Consistent marginals for a spin-½ chain with XXZ, XZX and X terms

Each site n ∈ ℤ has a spin ½, with Pauli matrices Xₙ, Yₙ, Zₙ, and

H = Σₙ [−XₙXₙ₊₁Zₙ₊₂ − 0.5 XₙZₙ₊₁Xₙ₊₂ + 1.5 Xₙ].

Bound the ground-state energy per site, e, by requiring a cluster's density matrix to look translation invariant.

Gaps and percentages come from the printed, rounded numbers, unless stated otherwise.

On sites 1…4, sharing each term equally among its copies gives

K = −(1/2) (X₁X₂Z₃ + X₂X₃Z₄) − (1/4) (X₁Z₂X₃ + X₂Z₃X₄) + (3/8) (X₁ + X₂ + X₃ + X₄),

whose translates add up to H. The lowest of the 16 levels of K is −2.1745. So e ≥ −2.175 (bounds are verified and rounded outwards). Averaged over translations, the true state has the same reduced density matrix (marginal) on sites 1, 2, 3 and on 2, 3, 4, and minimizing ⟨K⟩ under that condition raises the bound to −1.978. To see what matters, each row below requires one more operator to have the same mean on all its copies in the cluster. Each was picked for its gain and simplicity, from up to 13 tried at that step.

operator | copies' means in the previous optimal density matrix | e ≥ | part of the full gain so far | lost if only this row is dropped (from unrounded values)
Xₙ | −1.00, −0.87, −0.51, −0.85 | −2.020 | 79% | 12%
Zₙ | 0.00, 0.33, 0.38, 0.49 | −2.003 | 87% | 13%
XₙZₙ₊₁Xₙ₊₂ | 0.495, 0.548 | −1.996 | 91% | 1%
YₙYₙ₊₁ | 0.188, 0.267, 0.190 | −1.993 | 92% | 8%
ZₙZₙ₊₁ | 0.01, 0.11, 0.02 | −1.979 | 99.5% | 7%

The multipliers of these conditions add terms that cancel between translates. Rounded, they give the certificate

K′ = −0.5 X₁X₂Z₃ − 0.5 X₂X₃Z₄ − 0.42 X₁Z₂X₃ − 0.08 X₂Z₃X₄ − 0.1 X₁ + 0.68 X₂ + 0.86 X₃ + 0.06 X₄ + 0.06 Z₁ − 0.2 Z₂ − 0.2 Z₃ + 0.34 Z₄ − 0.2 Y₁Y₂ + 0.36 Y₂Y₃ − 0.16 Y₃Y₄ − 0.2 Z₁Z₂ + 0.3 Z₂Z₃ − 0.1 Z₃Z₄.

The lowest of the 16 levels of K′ is −1.9831. So e ≥ −1.984. The last row's −1.979 uses the multipliers before rounding, and the full −1.978 uses all the conditions, in separate certificates.

Matrix-product states of bond dimension χ give e ≤ −1.9519 (χ = 2), −1.95723 (χ = 4) and −1.95726 (χ = 8 to 32). The best product state found has −1.88017, so the correlation energy is about 0.07709. The table's three lower bounds impose no condition, equal means for the terms of H, and equal marginals. The gap from the third to −1.95726 is given relative to the correlation energy.

cluster | states | no condition | terms of H | marginals | gap | time
1, 2, 3 | 8 | −2.326 | −2.122 | −2.122 | 214% | 0.02 s
1…4 | 16 | −2.175 | −2.019 | −1.978 | 27% | 0.4 s
1…5 | 32 | −2.082 | −1.987 | −1.9608 | 4.6% | 0.04 s
1…6 | 64 | −2.048 | −1.977 | −1.95810 | 1.1% | 0.1 s
1…7 | 128 | −2.034 | −1.971 | −1.95800 | 0.96% | 3 s

Hence −1.95800 ≤ e ≤ −1.95726. The lower bound comes from the marginals on sites 1…7, by a separate certificate that is not printed. On sites 1…7, operators outside H close 95% of the gap left at −1.971.

uncertified mean | optimum on 4 spins | on 7 | trial state
XₙXₙ₊₁Zₙ₊₂ | 0.468 | 0.428 | 0.426
XₙZₙ₊₁Xₙ₊₂ | 0.468 | 0.484 | 0.483
Xₙ | −0.850 | −0.859 | −0.860
Zₙ | 0.393 | 0.412 | 0.413
YₙYₙ₊₁ | 0.201 | 0.190 | 0.189
ZₙZₙ₊₁ | 0.095 | 0.061 | 0.061

The optimum has entropy under 0.01 bits on sites 1…4 but 0.20 on 1, 2, 3, a drop that no translation-invariant state can have. On 1…7 the drop is 0.16 bits.

With coefficient g on O = Xₙ, equal marginals within sites 1…6 and freshly optimized trial states with χ ≤ 16 give:

g | e ≥ | e ≤ | product state | gap | ⟨O⟩ at the optimum | in the trial state
0.375 | −1.082 | −1.054 | −0.890 | 17% | −0.621 | −0.713
0.75 | −1.3452 | −1.3370 | −1.2123 | 6.6% | −0.761 | −0.786
1.5 | −1.95810 | −1.95726 | −1.88017 | 1.1% | −0.857 | −0.860
2.25 | −2.61939 | −2.61915 | −2.56935 | 0.48% | −0.901 | −0.902
3 | −3.306400 | −3.306317 | −3.273153 | 0.25% | −0.929 | −0.929